Frenkel–Kontorova chain in the potential (1 − cos x)

An infinite classical chain has atoms at real positions xᵢ, measured as phases of the substrate (radians in H), and H = Σ [W(xᵢ₊₁ − xᵢ) + V(xᵢ)], with W(d) = (d − a)²/2 and V(x) = (1 − cos x). Bound the least energy per site, E₀, over all configurations and mean spacings, for a = 40°, 75°, 100°, 110°, 140° and 155°.

Bounds are rounded outwards (lower ones down, upper ones up). Gaps come from the printed bounds.

Give the link from x to y the energy W(y − x) + (V(x) + V(y))/2 + u(y) − u(x). For any bounded u the last two terms telescope, so the cheapest link bounds E₀ from below. The symmetry (x, y) → (−y, −x) allows an odd u, so take u = Σ bₘ sin mx, with m = 1 to n. A linear program chooses the bₘ, and interval arithmetic on a refined grid, with a bound on the curvature between its points, proves each minimum. By periodicity only |y − x − a| ≤ π matters.

For a = 40°, the trial state, from a search of periodic ones, has every x = 0°. It gives E₀ ≤ 0.24370, while states with mean steps of 51.4° and 60° lie 206% and 244% higher (such comparisons use unrounded energies, and omit rivals with periods over 7 sites, which can lie closer or slightly lower). With u = 0 a cheapest link runs from about −16° to 16°, and changes sin x by 0.55, which a chain cannot do on average. Percentages are relative to the upper bound.

n | bₘ | lower bound | gap
0 | – | 0.0484 | 80%
1 | 0.7 | 0.24369 | 0.0041%

For a = 75°, the trial state takes x = 15.5°, 46.4°, 118.7°, 241.3°, 313.6°, 344.5°, 360° and repeats 360° further on, a mean step of 51.4°. It gives E₀ ≤ 0.81031, while states with mean steps of 60° and 72° lie 0.13% and 2.3% higher. With u = 0 a cheapest link runs from about −30° to 30°, and changes sin x by 1.0.

n | bₘ | lower bound | gap
0 | – | 0.168 | 79%
1 | 0.65 | 0.678 | 16%
2 | 0.690, 0.102 | 0.7853 | 3.1%
3 | 0.6811, 0.0995, 0.0209 | 0.80064 | 1.2%
5 | not listed | 0.80871 | 0.20%
8 | not listed | 0.80972 | 0.073%

For a = 100°, the trial state takes x = 28.2°, 111.6°, 248.4°, 331.8° and repeats 360° further on, a mean step of 90°. It gives E₀ ≤ 0.88835, while states with mean steps of 102.9° and 72° lie 1.2% and 6.6% higher. With u = 0 a cheapest link runs from about −41° to 41°, and changes sin x by 1.3. A step is skipped if the linear program's unrounded optimum gains under 0.1% on the step before.

n | bₘ | lower bound | gap
0 | – | 0.294 | 67%
1 | 0.42 | 0.7931 | 11%
2 | 0.4111, 0.0561 | 0.88521 | 0.35%
3 | – | gains under 0.1% | –
5 | not listed | 0.88676 | 0.18%

For a = 110°, the trial state has 27 relaxed values of x (not listed) and repeats 2880° further on, a mean step of 106.7°. It gives E₀ ≤ 0.90450, while states with mean steps of 102.9° and 120° lie 0.12% and 1.6% higher. With u = 0 a cheapest link runs from about −45° to 45°, and changes sin x by 1.4.

n | bₘ | lower bound | gap
0 | – | 0.353 | 61%
1 | 0.35 | 0.8189 | 9.5%
2 | 0.338, 0.048 | 0.89650 | 0.88%
3 | – | gains under 0.1% | –
5 | not listed | 0.90207 | 0.27%
8 | not listed | 0.90390 | 0.066%

For a = 140°, the trial state has 13 relaxed values of x (not listed) and repeats 1800° further on, a mean step of 138.5°. It gives E₀ ≤ 0.92685, while states with mean steps of 144° and 154.3° lie 0.27% and 3.6% higher. With u = 0 a cheapest link runs from about −58° to 58°, and changes sin x by 1.7.

n | bₘ | lower bound | gap
0 | – | 0.557 | 40%
1 | 0.18 | 0.8583 | 7.4%
2 | 0.165, 0.046 | 0.9084 | 2.0%
3 | 0.174, 0.045, 0.015 | 0.91910 | 0.84%
5 | not listed | 0.92561 | 0.13%

For a = 155°, the trial state takes x = 0°, 136°, 311.8°, 444.9°, 635.1°, 768.2°, 944° and repeats 1080° further on, a mean step of 154.3°. It gives E₀ ≤ 0.92920, while states with mean steps of 144° and 180° lie 1.7% and 4.7% higher. With u = 0 a cheapest link runs from about −65° to 65°, and changes sin x by 1.8.

n | bₘ | lower bound | gap
0 | – | 0.672 | 28%
1 | 0.11 | 0.8700 | 6.4%
2 | 0.088, 0.052 | 0.9049 | 2.6%
3 | 0.096, 0.064, 0.021 | 0.92613 | 0.33%
5 | not listed | 0.92832 | 0.095%

The lower bounds took 6 s.